Lower bounds from spin-reflection positivity for an acyclic C₁₁H₁₃ non-Kekulé triradical in the Hubbard model

The molecule is C₁₁H₁₃, with the SMILES [CH2]C(=C)C=CC(C=C)=C([CH2])[CH2]. Its 11 carbons, numbered in that order, have one π orbital each, and the 10 bonds are 1–2–3, 4–5–6–7–8, 9–10, 2–4, 6–9 and 9–11. The Hamiltonian is H = −t Σ hᵢⱼ + U Σ nᵢ↑nᵢ↓, where hᵢⱼ = Σσ (c†ᵢσ cⱼσ + h.c.) hops along a bond. Here t = 1 and U = 4, so energies are in units of t.

E(M) is the lowest energy of this finite lattice model with 11 π electrons and Sᶻ = M, that is, with total spin at least M. We certify these energies and the spin gap.

Bounds are rounded outwards (lower ones down, upper ones up), unless marked ≈. Differences and percentages come from the printed numbers, and errors marked < are rounded up.

Atoms 1, 3, 4, 6, 8, 10 and 11 form one sublattice, against four in the other, and we start from half the difference, M = 3/2. Exchange particles and holes for the down spins, with a sign on one sublattice. A state becomes a 330×330 matrix W, indexed by the occupations a of seven up electrons and b of seven down holes. H acts as L(W) = TW + WT + D∘W, where T is the spinless hopping, ∘ multiplies entries, and D(a, b) = 28 − 4a·b. The cross term is minus a Gram matrix.

Replacing a Hermitian W by |W| can't raise that term and changes no other, so some lowest state has W₀ ⪰ 0 (Lieb). If W ≻ 0 and L(W) ⪰ eW, then E(3/2) tr(W₀W) = tr(W₀L(W)) ≥ e tr(W₀W). This matrix form of Barta's bound needs only 330×330 factorizations for 108,900 amplitudes. The Hückel levels are ±2.144, ±1.784, ±1.218, ±0.858 and 0 (three times). W = 1 has L(W) = 2T, so the lowest seven give e ≈ 2×(−6.004) = −12.008. The best determinant found gives −4.62836 and a converged Lanczos vector −5.54252. Errors below are measured from the latter, as shares of the correlation energy between the two, 0.91416.

The matrix exp(−βT) is a projected spin-density-wave state, and multiplying its entries by exp(−gD), a Gutzwiller factor, keeps it positive. With tr W² = 1 and δ = 10⁻⁷ added to the diagonal, the largest e and the Rayleigh quotient bracket E(3/2) (a dash is below −100):

β | g = 0 | g = 0.05 | g = 0.1 | g = 0.2 | g = 0.3
0.3 | [−7.2, −3.9] | [−7.8, −3.5] | [−8.4, −3.1] | [−9.4, −2.3] | [−10.1, −1.6]
0.5 | [−17, −4.55] | [−6.7, −4.5] | [−7.0, −4.2] | [−8.1, −3.4] | [−9.2, −2.5]
0.7 | [−50, −4.4] | [−14.7, −4.77] | [−6.41, −4.78] | [−7.3, −4.1] | [−8.5, −3.2]
1.5 | [–, −3.3] | [−46, −4.3] | [−17, −4.95] | [−7.0, −5.18] | [−7.5, −4.4]
3 | [–, −2.6] | [−60, −3.8] | [−27, −4.64] | [−13.4, −5.25] | [−11.0, −4.77]
10 | [–, −2.4] | [−98, −3.6] | [−66, −4.5] | [−58, −5.18] | [−52, −4.76]

The best lower bound here, at β = 0.7 and g = 0.1, errs by 95%, and the best upper bound, at β = 3 and g = 0.2, by 32%. The latter state's own lower bound is worse than that of W = 1. Lanczos vectors grown from W = 1 needn't be positive, so δ is tuned for their lower bounds.

steps | least eigenvalue of W | δ | E(3/2) ≥ | error | E(3/2) ≤ | error
4 | −0.02 | 0.1 | −7.63 | 228% | −4.521 | 112%
8 | −0.01 | 0.1 | −7.55 | 220% | −5.287 | 28%
12 | −0.02 | 0.3 | −9.54 | 437% | −5.513 | 3.2%
16 | −0.007 | 0.1 | −9.71 | 456% | −5.5407 | 0.20%
24 | −2×10⁻⁵ | 10⁻⁴ | −6.50 | 105% | −5.54251 | 0.0011%
32 | 6×10⁻⁷ | 3×10⁻⁵ | −5.78 | 26% | −5.54252 | <0.002%

After 90 Lanczos steps, W's eigenvalues begin 0.790, 0.280, 0.220, 0.185 and 0.182. With δ = 10⁻⁹ it proves −5.54254 ≤ E(3/2) ≤ −5.54252, in 1.0 s. Other sectors go the same way.

M | size of W | free electrons | E(M) ≥ | E(M) ≤ | E(M) − E(M − 1)
1/2 | 462 | −12.008 | −5.5426 | −5.5425 | –
3/2 | 330 | −12.008 | −5.5426 | −5.5425 | [−0.0001, 0.0001]
5/2 | 165 | −10.292 | −4.7303 | −4.7302 | [0.8122, 0.8124]
7/2 | 55 | −7.856 | −3.6466 | −3.6465 | [1.0836, 1.0838]
9/2 | 11 | −4.288 | −1.9536 | −1.9535 | [1.6929, 1.6931]
11/2 | 1 | 0.000 | 0.0000 | 0.0000 | [1.9535, 1.9536]

So E(3/2) belongs to a quartet, no state lies more than 0.0001 below it, and the lowest state of higher spin is 0.8122 to 0.8124 above it, against 1.716 for free electrons.